Consistent marginals for the spin-(½, 3/2, 3/2) Heisenberg diamond chain

Each cell n ∈ ℤ has spins aₙ, bₙ and cₙ of lengths ½, 3/2 and 3/2 (ħ = 1), and

H = Σₙ [aₙ·bₙ + aₙ·cₙ + bₙ·aₙ₊₁ + cₙ·aₙ₊₁ + 0.75 bₙ·cₙ].

Bound the ground-state energy per cell, e, by requiring a cluster's density matrix to look translation invariant.

Gaps and percentages come from the printed, rounded numbers, unless stated otherwise.

On the consecutive sites a₁, b₁, c₁, a₂, b₂, c₂ (written a₁…c₂), sharing each term equally among its copies gives

K = (1/2) (a₁·b₁ + a₂·b₂ + a₁·c₁ + a₂·c₂) + b₁·a₂ + c₁·a₂ + (3/8) (b₁·c₁ + b₂·c₂),

whose translates add up to H. The lowest sectors of K begin at −3.938 for total spin 0 (13 multiplets), −3.938 for 1 (33) and −3.748 for 2 (41). So e ≥ −3.938 (bounds are verified and rounded outwards). Averaged over translations, the true state has the same reduced density matrix (marginal) on a₁b₁c₁ and a₂b₂c₂, and minimizing ⟨K⟩ under that condition raises the bound to −3.563. To see what matters, each row below requires one more operator to have the same mean on all its copies in the cluster. Each was picked for its gain and simplicity, from up to 13 tried at that step.

operator | copies' means in the previous optimal density matrix | e ≥ | part of the full gain so far | lost if only this row is dropped (from unrounded values)
bₙ·cₙ | −1.75, −3.75 | −3.687 | 67% | under 0.1%
aₙ·bₙ | −0.49, −0.24 | −3.681 | 69% | 31%
aₙ·cₙ | −0.63, −0.17 | −3.563 | 100% | 31%

The multipliers of these conditions add terms that cancel between translates. Rounded, they give the certificate

K′ = a₂·b₂ + a₂·c₂ + b₁·a₂ + c₁·a₂ + 0.375 b₁·c₁ + 0.375 b₂·c₂.

The cluster also holds a₁, which this operator leaves free but the sectors count. The lowest sectors of K′ begin at −3.438 for total spin 0, −3.5625 for 1 and −3.5625 for 2. So e ≥ −3.563.

Matrix-product states of bond dimension χ give e ≤ −3.117 (χ = 2), −3.386 (χ = 4) and −3.516 (χ = 8 to 32). The best product state found has −2.354, so the correlation energy is about 1.162. The table's three lower bounds impose no condition, equal means for the terms of H, and equal marginals. The gap from the third to −3.516 is given relative to the correlation energy.

best cluster tried of each length | states | no condition | terms of H | marginals | gap | time
a₁…a₂ | 64 | −4.0625 | −4.0625 | −4.0625 | 47% | 0.2 s
b₁…c₂ | 512 | −3.5625 | −3.5625 | −3.5625 | 4.0% | 0.4 s
a₁…c₂ | 1024 | −3.938 | −3.563 | −3.563 | 4.0% | 0.6 s
b₁…b₃ | 4096 | −4.283 | −3.563 | −3.551 | 3.0% | 2 s
a₁…b₃ | 8192 | −3.925 | −3.5625 | −3.544 | 2.4% | 7 s

Hence −3.544 ≤ e ≤ −3.516. The lower bound comes from the marginals on a₁…b₃, by a separate certificate that is not printed. On a₁…b₃, operators outside H close 40% of the gap left at −3.5625.

uncertified mean | optimum on 6 spins | on 8 | trial state
aₙ·bₙ | −0.375 | −0.364 | −0.364
aₙ·cₙ | −0.375 | −0.371 | −0.364
bₙ·aₙ₊₁ | −0.375 | −0.383 | −0.364
cₙ·aₙ₊₁ | −0.375 | −0.360 | −0.364
bₙ·cₙ | −2.750 | −2.753 | −2.750

The optimum has entropy 1.59 bits on a₁…c₂ but 1.82 on a₁b₁c₁, a drop that no translation-invariant state can have. On a₁…b₃ the drop is 0.34 bits.

With coefficient g on O = bₙ·cₙ, equal marginals within a₁…b₃ and freshly optimized trial states with χ ≤ 16 give:

g | e ≥ | e ≤ | product state | gap | ⟨O⟩ at the optimum | in the trial state
0.375 | −2.769 | −2.755 | −2.177 | 2.4% | −0.748 | −0.750
0.75 | −3.544 | −3.516 | −2.354 | 2.4% | −2.753 | −2.750
1.125 | −4.656251 | −4.656249 | −2.975694 | 0.00012% | −3.250 | −3.250
1.5 | −5.875001 | −5.874999 | −3.708333 | 0.000092% | −3.250 | −3.250
2.25 | −8.437501 | −8.437499 | −5.284722 | 0.000063% | −3.750 | −3.750